Onsager's lower bound for Og¹⁵⁺

The oganesson ion Og¹⁵⁺ has 103 electrons and a fixed nucleus, with H = Σᵢ(−½∇ᵢ² − 118/rᵢ) + W (continuum, nonrelativistic, atomic units), where W sums 1/rᵢⱼ over 5253 pairs. Bound its lowest energy E by replacing W with a one-electron potential.

Bounds are rounded outwards (lower ones down, upper ones up). Gaps and percentages come from the printed numbers.

The Hartree–Fock determinant [Rn] 5f¹⁴ 6d³ ⁴F gives E ≤ −46261. Its repulsion, 16002, is a spherical Hartree energy of 16639 less X = 637 for exchange and self-interaction. Dropping W leaves hydrogenic shells with 2, 8, 18, 32 and 43 electrons, so E ≥ −118²(2/2 + 8/8 + 18/18 + 32/32 + 43/50) ≥ −67671.

Smear each electron into a unit cloud ∝ exp(−|x − xᵢ|²/s²). By Newton's theorem two clouds repel by at most 1/rᵢⱼ, and the 103 clouds minus any screening charge σ have positive Coulomb energy, a square that we drop. If σ is a sum of Gaussians with charges q and radii a,

W ≥ Σᵢu(rᵢ) − D,  u(r) = Σq erf(r/√(a² + s²))/r − 1/(√(2π)s),  D = ΣΣqq′/√(π(a² + a′²)).

The electrons are now independent, so E is at least the sum of the 103 lowest levels of −½∇² − 118/r + u, less D. One Gaussian, with q = 80.9, a = 0.18 and s = 0.045, makes u = 80.9 erf(r/√0.034425)/r − 1/(0.045√(2π)) and D = 80.9²/(0.18√(2π)) ≤ 14505.57. Sturm counts bound the levels from below, per electron: 1s² −6479.90, 2s² −1271.26, 2p⁶ −1267.37, 3s² −353.40, 3p⁶ −346.20, 3d¹⁰ −330.99, 4s² −116.12, 4p⁶ −109.47, 4d¹⁰ −95.04, 4f¹⁴ −69.68, 5s² −61.93, 5p⁶ −59.00, 5d¹⁰ −53.12, 5f¹⁴ −44.43, 6s² −41.12, 6p⁶ −39.64, 6d³ −36.71, so E ≥ −34076.71 − 14505.57 ≥ −48583.

Mean radii run from 0.013 to 1.1, so let each electron take, at each r, the allowed s that makes u largest. Each row refits the parameters (the first four rows start from the later ones), and its gap is measured from −46261.

Gaussians in σ | total charge | allowed widths | E ≥ | gap | gap/X | seconds
1 | 80.9 | 0.045 | −48583 | 2322 | 3.65 | 1
6 | 102.84 | 0.035 | −47619 | 1358 | 2.13 | 1
6 | 103.1 | 0.021, 0.075 | −47137 | 876 | 1.38 | 2
6 | 102.9 | 0.016, 0.041, 0.12 | −47008 | 747 | 1.17 | 2
1 | 79.4 | all | −48180 | 1919 | 3.01 | 0.9
2 | 95.8 | all | −47065 | 804 | 1.26 | 1
3 | 100.7 | all | −46906 | 645 | 1.01 | 2
4 | 101.7 | all | −46886 | 625 | 0.981 | 3
5 | 102.7 | all | −46883 | 622 | 0.976 | 4
6 | 103 | all | −46882 | 621 | 0.975 | 4

Of the first row's gap, more Gaussians alone remove 42%, free widths alone 17%, and both 73%.

With the single width 0.035, (q, a) = (0.84, 0.032), (3.8, 0.043), (11.7, 0.069), (32.2, 0.16), (34.7, 0.41), (19.6, 0.77) gives D ≤ 15840.77 and, per electron, the lower bounds 1s² −6364.72, 2s² −1193.81, 2p⁶ −1179.93, 3s² −337.31, 3p⁶ −325.15, 3d¹⁰ −297.76, 4s² −111.10, 4p⁶ −104.34, 4d¹⁰ −90.17, 4f¹⁴ −68.82, 5s² −43.10, 5p⁶ −39.97, 5d¹⁰ −33.81, 5f¹⁴ −25.51, 6s² −23.68, 6p⁶ −22.47, 6d³ −20.28, so E ≥ −31777.46 − 15840.77 ≥ −47619.

The last row's (q, a) = (1.6, 0.012), (4.5, 0.031), (12.9, 0.072), (30.6, 0.17), (33.3, 0.4), (20.1, 0.78) gives D ≤ 16504.29 (the unrounded sum of self-energies near 85.1, 261, 922, 2197, 1106, 207 and cross terms near 244, 319, 324, 150, 46.5, 836, 899, 421, 131, 2413, 1193, 374, 2645, 869, 862). At a few radii, with one term for each Gaussian and the smeared electron's self-energy last, adding the terms as rounded:

r | best s | u(r) | screened charge 118 − ru
0.01 | 0.0092 | 104 + 152 + 199 + 203 + 94 + 29 − 43 = 738 | 110.6
0.03 | 0.015 | 52 + 117 + 187 + 200 + 94 + 29 − 27 = 652 | 98.4
0.1 | 0.032 | 16.0 + 44.9 + 119.6 + 179.4 + 91.7 + 28.9 − 12.5 = 468.0 | 71.2
0.3 | 0.080 | 5.3 + 15.0 + 43.0 + 99.6 + 77.9 + 27.6 − 5.0 = 263.4 | 39.0
1 | 0.30 | 1.60 + 4.50 + 12.90 + 30.60 + 33.14 + 18.28 − 1.33 = 99.69 | 18.3
3 | 1.2 | 0.53 + 1.50 + 4.30 + 10.20 + 11.09 + 6.68 − 0.33 = 33.97 | 16.1

Its lowest levels, beside those of the bare nucleus:

subshell | electrons | −118²/2n² | level ≥ | running sum
1s | 2 | −6962 | −6237.42 | −12474.84
2s | 2 | −1741 | −1153.99 | −14782.82
2p | 6 | −1741 | −1127.89 | −21550.16
3s | 2 | −774 | −327.22 | −22204.60
3p | 6 | −774 | −313.26 | −24084.16
3d | 10 | −774 | −286.54 | −26949.56
4s | 2 | −435 | −103.94 | −27157.44
4p | 6 | −435 | −96.84 | −27738.48
4d | 10 | −435 | −83.26 | −28571.08
4f | 14 | −435 | −64.06 | −29467.92
5s | 2 | −278 | −35.25 | −29538.42
5p | 6 | −278 | −31.98 | −29730.30
5d | 10 | −278 | −25.90 | −29989.30
5f | 14 | −278 | −17.83 | −30238.92
6s | 2 | −193 | −14.33 | −30267.58
6p | 6 | −193 | −12.99 | −30345.52
6d | 3 | −193 | −10.62 | −30377.38

So E ≥ −30377.38 − 16504.29 ≥ −46882, and the gap of 621 is 1.3% of the upper bound's size and 3.9% of the repulsion. Deleting each Gaussian in turn, without refitting, costs 81, 329, 1405, 3423, 1549 and 240.

Evaluating each step in the determinant splits the gap (uncertified):

source | first row | last row
smearing | 884 | 269
square: clouds about their spherical mean | 517 | 346
square: that mean minus σ | 805 | 2
the rest: orbital relaxation, mesh and rounding | 116 | 4

The hole energy, u minus the potential of σ, stands in for exchange. Per electron:

orbital | ⟨r⟩ | s there | exchange | hole energy | ratio
1s | 0.013 | 0.0099 | −41.9 | −64.2 | 1.5
2s | 0.053 | 0.021 | −17.9 | −31.0 | 1.7
2p | 0.045 | 0.019 | −17.9 | −34.3 | 1.9
3s | 0.13 | 0.039 | −9.60 | −17.2 | 1.8
3p | 0.12 | 0.037 | −9.48 | −18.2 | 1.9
3d | 0.10 | 0.032 | −9.38 | −19.3 | 2.1
4s | 0.26 | 0.070 | −5.32 | −9.78 | 1.8
4p | 0.26 | 0.070 | −5.17 | −10.0 | 1.9
4d | 0.25 | 0.067 | −4.92 | −10.2 | 2.1
4f | 0.23 | 0.062 | −4.60 | −10.4 | 2.3
5s | 0.51 | 0.14 | −2.91 | −5.32 | 1.8
5p | 0.52 | 0.14 | −2.75 | −5.28 | 1.9
5d | 0.54 | 0.14 | −2.44 | −5.07 | 2.1
5f | 0.58 | 0.15 | −1.93 | −4.63 | 2.4
6s | 0.98 | 0.29 | −1.17 | −2.53 | 2.2
6p | 1.0 | 0.30 | −1.02 | −2.41 | 2.4
6d | 1.1 | 0.34 | −0.898 | −2.15 | 2.4

Summed over the determinant's electrons, hole energies overshoot exchange by 45, 125, 167, 172, 84 and 15 in shells n = 1, 2, 3, 4, 5 and 6. The gap is 61 times the 6d orbital's binding energy, 10.1, far too coarse for ionization energies.